Free energy of the six-state Potts antiferromagnet on the body-centred cubic lattice

The infinite body-centred cubic lattice has a site at each integer (x,y,z). Bonds join sites that differ by (1,0,0), (0,1,0), (0,0,1) or (1,1,1). Each site has one of the colours a, b, c, d, e, f, and δᵢⱼ is 1 for equal colours and 0 otherwise. The Boltzmann weight has a factor (2/3)^δᵢⱼ for each bond. Z sums these weights on a box of N sites with free boundaries. Bound p = lim (ln Z)/N, which is −βf per site.

Bounds are rounded outwards (lower ones down, upper ones up). Gaps and percentages come from the printed numbers.

The best product state found is uniform. By Gibbs–Bogoliubov, p is at least any state's entropy plus its mean log weight, here ln 6 + (2/3) ln(2/3), so p ≥ 1.5214.

Order the sites by z, then y, then x, and write the weight as a product of one factor W per site, which depends on that site and on a few earlier ones, its shield. Summing over the last site turns its W into a number R(shield), and so on backwards, so each site multiplies Z by between min R and max R. Moving a positive factor from some sites in one W to their translates in another leaves p unchanged, and can make R more even. Site 0 is the origin, and its shield is the first k of 1, 2, … = (−1,0,0), (0,−1,0), (0,0,−1), (−1,−1,−1), (1,−1,0), (0,1,−1), (1,0,−1), (−1,−1,0). Shield states are listed up to permuting the colours.

With nothing moved, only the sites that interact with site 0 matter.
W = (2/3)^(δ₀₁ + δ₀₂ + δ₀₃ + δ₀₄), so R(aaaa) = 16/81 + 5 = 421/81, R(aaab) = R(aaba) = R(abaa) = R(abbb) = 8/27 + 2/3 + 4 = 134/27, R(aabb) = R(abab) = R(abba) = 2×4/9 + 4 = 44/9, R(abcd) = 4×2/3 + 2 = 14/3, and otherwise R = 43/9.
Hence 14/3 ≤ e^p ≤ 421/81, and 1.540 ≤ p ≤ 1.649.

At k = 5, move factors from 1,2 to 0,5.
W = (2/3)^(δ₀₁ + δ₀₂ + δ₀₃ + δ₀₄) · (25/24)^(δ₀₅ − δ₁₂). The 52 sums run from R(aabca) = 4/9 + 2×16/25 + 3×24/25 = 1036/225 to R(aaaab) = 128/675 + 1 + 4×24/25 = 679/135.
Hence 1036/225 ≤ e^p ≤ 679/135, and 1.527 ≤ p ≤ 1.616.

At k = 6, move factors from 1,2 to 0,5 and 2,3 to 0,6.
W = (2/3)^(δ₀₁ + δ₀₂ + δ₀₃ + δ₀₄) · (40/39)^(δ₀₅ + δ₀₆ − δ₁₂ − δ₂₃). The 203 sums run from R(aabcaa) = 0.456 + 2×0.650 + 3×0.975 = 4.681 to R(abaacc) = 0.296 + 0.667 + 1.052 + 3 = 5.015.
Hence, rounding outwards, 4.680 ≤ e^p ≤ 5.015, and 1.543 ≤ p ≤ 1.613.

Next, arbitrary moved factors are optimized for each side separately, the lower one by a local search. The upper bound is then the Markov entropy decomposition, which replaces the entropy per site by that of a site given its shield. Gaps are relative to Δ = p − 1.5214, the gain over uniformly random states, which is 0.0466 at the midpoint of the best bounds.
k | shield states | p ≥ | p ≤ | gap/Δ | time
4 | 15 | 1.540 | 1.649 | 234% | 0.08 s
5 | 52 | 1.543 | 1.612 | 148% | 0.1 s
6 | 203 | 1.546 | 1.611 | 139% | 0.2 s
7 | 876 | 1.549 | 1.586 | 79% | 0.5 s
8 | 4,111 | 1.552 | 1.584 | 69% | 3 s

Adding (1,0,−1) at k = 7 divides the gap by 1.8, while adding (0,1,−1) at k = 6 removes 5.8% of it. The Bethe approximation, 1.5631, is not excluded by the bounds. At k = 6, the upper bound is 1.649 with nothing moved, no better with one-site factors and 1.611 with pairs, as with all factors.

The local distribution that attains the k = 8 upper bound has, uncertified, ⟨δᵢⱼ⟩ = 0.095, against 0.167 in the product state. With the weight (2/3)^(δᵢⱼ) changed to w^(δᵢⱼ), the bounds on p are these.
w | product state ≥ | k = 6 ≥ | k = 6 ≤
1/3 | 1.161 | 1.227 | 1.506
1/2 | 1.329 | 1.400 | 1.550
3/5 | 1.451 | 1.490 | 1.585
2/3 | 1.521 | 1.546 | 1.611
3/4 | 1.599 | 1.612 | 1.649
4/5 | 1.642 | 1.650 | 1.674
7/8 | 1.702 | 1.7056 | 1.7142